Bounds on the spin states of two spin-1 ions bridged by a radical ligand

The cluster has seven orbitals and five electrons, with model parameters in eV:
- ions A and B: orbitals d₁, d₂ and d₃ at ε = −5, with d₁ raised by 0.5; U = 6, J = 1
- ligand L: orbital π at ε = −0.5; U = 3
Each atom has Σ εᵢnᵢ + U Σ nᵢ↑nᵢ↓, plus Kanamori's (U − 5J/2)nᵢnⱼ − 2J Sᵢ·Sⱼ + J(c†ᵢ↑c†ᵢ↓cⱼ↓cⱼ↑ + h.c.) for each pair of its orbitals. The hopping −t Σσ (c†ᵢσ cⱼσ + h.c.) has t = 0.3 for A(d₁)–L(π) and B(d₁)–L(π).

E(S) is this finite model's lowest energy with total spin S, measured from −14.5 eV, the rounded minimum without hopping. Which spin is lowest, and how much of the Hilbert space does a proof need?

Bounds are rounded outwards (lower ones down, upper ones up, after a tiny safety margin that can shift even round values). Unless stated otherwise, differences and percentages come from the printed numbers, and those marked ≤ are rounded up.

Write n(s) for an atom with n electrons and spin s. The atomic multiplets used below are
- A and B: 2(1) at −7; 2(0) at −5; 3(3/2) at −5.5; 3(1/2) at −2.5
- L: 0(0) at 0; 1(1/2) at −0.5

Sort the states of spin S into classes by the multiplet on each atom, merging classes that differ by a symmetry of the bond pattern. If a state's parts have lengths xₖ, then ⟨H⟩ ≥ Σ fₖxₖ² − 2Σ τₖₗxₖxₗ, where fₖ is class k's atomic energy and τₖₗ, for l < k, is the norm of the hopping between two classes. So this comparison matrix's lowest eigenvalue bounds E(S) from below. H also conserves the parity of the electron count in each of {A(d₁), L(π), B(d₁)}, A(d₂), A(d₃), B(d₂) and B(d₃), so each parity sector can have its own matrix, and E(S) is at least the least of their bounds. Numerically a lowest state lies in (odd, odd, odd, odd, odd) for S = 1/2, 3/2 and 5/2. There the matrix has six classes for S = 1/2, five classes for S = 3/2 and two classes for S = 5/2.

class | A L B | f | τ to earlier rows, S = 1/2 | τ to earlier rows, S = 3/2 | τ to earlier rows, S = 5/2 | x² at the bound, S = 5/2 | true weight
1 | 2(1) 1(1/2) 2(1) | 0 | – | – | – | 0.960 | 0.960
2 | 2(1) 1(1/2) 2(0) | 2 | – | – | no such state | – | –
3 | 3(3/2) 0(0) 2(1) | 2 | 0.346 to 1 | 0.387 to 1 | 0.424 to 1 | 0.040 | 0.040
4 | 2(0) 1(1/2) 2(0) | 4 | – | no such state | no such state | – | –
5 | 3(3/2) 0(0) 2(0) | 4 | no such state | 0.300 to 2 | no such state | – | –
6 | 3(1/2) 0(0) 2(1) | 5 | 0.346 to 1, 0.300 to 2 | 0.387 to 1, 0.300 to 2 | no such state | – | –
7 | 3(1/2) 0(0) 2(0) | 7 | 0.300 to 2, 0.424 to 4 | no such state | no such state | – | –

With their entries unrounded, the matrices' lowest eigenvalues are at least −0.08148, −0.10106 and −0.08628. Next, keep all states below a cut in f. Alone they give an upper bound. Keeping their coupling to the rest, whose own block is replaced by floors from its comparison matrix, gives a lower bound. For S = 5/2 the cuts keep 5, 15 and 21 of 21 states. The last row is a verified diagonalization, and the others took 1.5 s in all.

method | E(1/2) | E(3/2) | E(5/2)
classes by charge alone | ≥ −0.1873 | ≥ −0.1873 | ≥ −0.0873
classes by multiplet | ≥ −0.0815 | ≥ −0.1011 | ≥ −0.0863
classes by multiplet and parity | ≥ −0.0815 | ≥ −0.1011 | ≥ −0.0863
cut at 1 eV | [−0.0814, 0.0001] | [−0.101, 0.001] | [−0.0863, 0.0001]
cut at 3 eV | [−0.0699, −0.0583] | [−0.0781, −0.0723] | [−0.0863, −0.0862]
cut at 6 eV | [−0.0699, −0.0698] | [−0.0781, −0.0780] | [−0.0863, −0.0862]
all states | [−0.06982, −0.06981] | [−0.07809, −0.07808] | [−0.08628, −0.08627]

For S = 5/2 the multiplet bound in the sector shown is tight to 10⁻⁶ eV before rounding. The ground state is a sextet, and the quartet is 8.18 to 8.20 meV higher. Given its upper bound, the rows down to the cut at 3 eV already exclude the other spins shown. Comparing the bounds by multiplet and parity with each other would wrongly favour S = 3/2.

With every hopping scaled, the bound by multiplet and parity and a numerical eigenvector give these brackets.

factor | E(1/2) | E(3/2) | E(5/2) | width/|E(5/2)|
0.25 | [−0.00524, −0.00449] | [−0.0066, −0.0050] | [−0.00561, −0.00560] | ≤0.18%
0.5 | [−0.0209, −0.0178] | [−0.0260, −0.0200] | [−0.02226, −0.02225] | ≤0.05%
1.5 | [−0.178, −0.151] | [−0.219, −0.168] | [−0.18533, −0.18532] | ≤0.01%
2 | [−0.302, −0.258] | [−0.369, −0.285] | [−0.31149, −0.31148] | ≤0.01%